Quantum free energy of a crystal with the fluorite structure at T = 1/4

An infinite crystal has lattice vectors (0, 2, 2), (2, 0, 2) and (2, 2, 0), with A of mass 4 at (0, 0, 0) and B of mass 1 at (1, 1, 1), (3, 3, 3). Each pair along a unit vector n has energy ½κ(n·(u − u′))² in its displacements, with κ = 4 at distance √3 and κ = 1 at distance 2. With ħ and Boltzmann's constant 1, bound W, the excess of the quantum over the classical free energy per mode.

Bounds are rounded outwards (lower ones down, upper ones up), and the gaps between them come from the printed numbers.

W is the mean of g = T ln(sinh y/y), y = 2√x, over the eigenvalues x = ω² of D, the matrix of force constants with each row divided by the mass of its site. As a sum of T ln(1 + x/ν²) over Matsubara frequencies ν, g(x) has derivatives of alternating sign. Since (a − b)² ≤ 2a² + 2b² for each spring, x is at most twice the highest ω² of one atom with the rest clamped, so x ≤ 44/3.

Site A has eight springs of 4 to mass 1, so its own block of D has eigenvalues 8/3, 8/3, 8/3 and it adds to tr D² 3×(8/3)² + 8×4 = 160/3.
Each of the two sites B has four springs of 4 to mass 4 and six springs of 1 to mass 1, so its own block of D has eigenvalues 22/3, 22/3, 22/3 and it adds to tr D² 3×(22/3)² + 4×4 + 6×1 = 550/3.

For k = 0, 1, …, the moments mₖ = ⟨xᵏ⟩ begin 1, 52/9, 140/3, 33112/81, 904012/243, 25344712/729, 725202296/2187. The means of (44/3 − x)xᵏ begin 80/9, 1028/27, 22328/81, 552916/243, 14431816/729, 43329448/243.

A Gauss, Radau or Lobatto rule replaces the spectrum by a few weighted nodes with the same moments up to order K, fixing none, one or both ends of x's range as nodes. The others are the roots of a polynomial that is orthogonal under the weight which vanishes at those ends. The rule integrates a Hermite interpolant of g, whose remainder has one sign, so rules with a node at 0 give lower bounds and the others upper bounds.
K = 1: Lobatto gives (20/33) g(0) + (13/33) g(44/3), so W ≥ 0.485.
   Gauss gives g(52/9), so W ≤ 0.637.
K = 2: Radau gives (269/945) g(0) + (676/945) g(105/13), so W ≥ 0.581.
   Radau gives 0.8561 g(257/60) + (269/1869) g(44/3) ≈ 0.4335 + 0.1774, so W ≤ 0.611.
K = 3: Lobatto gives 0.2475 g(0) + 0.7081 g(5582/771) + 0.04440 g(44/3) ≈ 0 + 0.5320 + 0.0547, so W ≥ 0.5867.
   Gauss, from the roots of 2421x² − 25362x + 33556, gives 0.4267 g(1.553) + 0.5733 g(8.922) ≈ 0.0938 + 0.5007, so W ≤ 0.5945.
K = 4: Radau, from the roots of 75501x² − 991407x + 2665661, gives 0.1729 g(0) + 0.3513 g(3.773) + 0.47576 g(9.3583) ≈ 0 + 0.1611 + 0.4298, so W ≥ 0.5909.
   Radau, from the roots of 410319x² − 3990018x + 4366129, gives 0.3846 g(1.257) + 0.6019 g(8.468) + 0.01351 g(44/3) ≈ 0.0702 + 0.5064 + 0.0167, so W ≤ 0.5933.

Gaps are relative to the last row's midpoint, W ≈ 0.592, and some odd K are skipped.
K | W ≥ | W ≤ | gap/W
5 | 0.59153 | 0.59240 | 0.15%
6 | 0.59216 | 0.59234 | 0.030%
7 | 0.592210 | 0.592277 | 0.011%
8 | 0.592241 | 0.592266 | 0.0042%
10 | 0.5922504 | 0.5922529 | 0.00042%
12 | 0.59225176 | 0.59225206 | 5.1×10⁻⁵%
These rules and 12 exact moments took 1 s. The Wigner–Kirkwood series begins with about 0.9630 − 1.037 + 2.307 − 6.299 ≈ −4.066, with growing terms. At K = 8, knowing only x ≤ 88/3 gives W ≤ 0.592271, and having no ceiling W ≤ 0.592277, which multiply the gap by 1.2 and 1.4.

Doubling the mass of every A changes the moments to 1, 16/3, 124/3, 9208/27, 705100/243, …, and K = 12 then gives 0.55073848 ≤ W′ ≤ 0.55073857. The reduced isotopic partition-function ratio r per A has ln r = 9(W − W′)/T, so 1.494474 ≤ ln r ≤ 1.494489, where Bigeleisen and Mayer's first-order formula gives 2.67.